Delsarte–Yudin bounds for 59 quaternionic lines on ℍP² with the softened repulsion 1/(r² + 0.6)³

N = 59 lines in quaternionic 3-space act as classical particles. Unit vectors x and y have the distance r = √(1 − |⟨x,y⟩|²). The energy E sums 1/(r² + 0.6)³ over all 1711 pairs, and E₀ is its minimum.

Bounds are rounded outwards (lower ones down, upper ones up). Gaps come from the printed bounds.

With t = |⟨x,y⟩|², a pair has f(t) = 1/(1.6 − t)³. The zonal polynomials of ℍP² are P₁ = (3t − 1)/2, P₂ = (28t² − 21t + 3)/10, P₃ = (30t³ − 36t² + 12t − 1)/5, P₄ = (99t⁴ − 165t³ + 90t² − 18t + 1)/7, … By the addition theorem, each structure factor S_k = 1 + (2/59) Σ_pairs P_k(t) is a sum of squares. For h = Σ c_k P_k,
E = 1740.5 c₀ − 29.5 h(1) + Σ_pairs (f − h) + 29.5 Σ_(k≥1) c_k S_k,
so E₀ ≥ 1740.5 c₀ − 29.5 h(1) if h ≤ f and c₁, c₂, … ≥ 0.

Where should h touch f? The uniform moments are ⟨t^j⟩ = 1/3, 1/7, 1/14, 5/126, … If S₁ to S_m vanished, a particle's 58 partners would have Σ t^j = 59⟨t^j⟩ − 1 = 56/3, 52/7, 45/14, 169/126, … up to j = m. Rule m, the Gauss or Radau quadrature for these sums, puts w partners at each root t of a polynomial. As f's derivatives are nonnegative, its Hermite interpolant there is an h ≤ f. Each has c_k ≥ 0, and proves E₀ ≥ 29.5 Σ w f. The last column is the rule's own 1 + Σ w P_(m+1)(t), which no real configuration can make negative. All entries are calculated from the unrounded t and w.
m | polynomial | t (w) | f(t) | lower bound | S_(m+1)
1 | 87t − 28 | 0.322 (58) | 0.4789 | 819.3 | −4.0
2 | t(98t − 39) | 0 (11.09), 0.398 (46.91) | 0.2441, 0.5758 | 876.5 | −1.5
3 | 616t² − 357t + 36 | 0.130 (23.18), 0.450 (34.82) | 0.3148, 0.6567 | 889.86 | 1.2
At m = 4, the rule has a root outside (0, 1). Rule 3 has S₅ = 1.7, S₆ = 0.49, S₇ = 0.92, S₈ = 1.2, S₉ = 0.94, and nothing negative up to k = 16, so by duality those degrees add nothing.

For an explicit h of degree 3, round the nodes to 0.15, 0.15, 0.45, 0.45 (doubled where h is tangent). Calculated unrounded and shown to 6 decimals, f's divided differences are
order 0: 0.328017, 0.328017, 0.657516, 0.657516
order 1: 0.678655, 1.098332, 1.71526
order 2: 1.398921, 2.056427
order 3: 2.191685
h = 0.328017 + 0.678655(t − 0.15) + 1.398921(t − 0.15)² + 2.191685(t − 0.15)²(t − 0.45)
= 0.235503 + 0.604169t − 0.244843t² + 2.191685t³
= 0.558465 + 1.01092 P₁ + 0.85185 P₂ + 0.365281 P₃.
Here f − h = (t − 0.15)²(t − 0.45)² f⁽⁴⁾(ξ)/24 ≥ 0, h(1) = 2.78652 and E₀ ≥ 889.8.

The best of 698 numerical descents has, numerically, 59 inequivalent sites, with t from 0.01 to 0.562. Its verified energy gives 889.86 ≤ E₀ ≤ 891.40. Random positions average 972.40, so the correlation energy (the amount that the upper bound saves) is 81.00. Relative to the correlation energy, the gap is 89% at degree 1, 18% at 2 and 1.9% at 3.

Of the remaining gap of 1.54, Σ (f − h) supplies 86.0% (all shares are uncertified, and from unrounded values). Here the trial's pairs are assigned to the relaxed optimum's nearest shell in t:
r | partners, relaxed | partners, trial | share of gap
0.742 | 34.8 | 35.29 | 53.3%
0.933 | 23.2 | 22.71 | 32.7%
The S_k supply 14.0%. Forbidding P_k at degree 3 adds the last column to the relative gap. A 0 means zero within the solvers' tolerance.
k | c_k | relaxed S_k | trial S_k | share of gap | loss
1 | 1.01 | 0 | 1.4×10⁻⁵ | under 0.1% | 463%
2 | 0.847 | 0 | 0.00074 | 1.2% | 87%
3 | 0.351 | 0 | 0.019 | 12.8% | 16%

No slack term can exceed the gap, so a ground state has every r ≥ 0.14 (by interval bounds on the last f − h; the trial's least is 0.662) and S₁ ≤ 1.54/(29.5c₁) ≤ 0.052.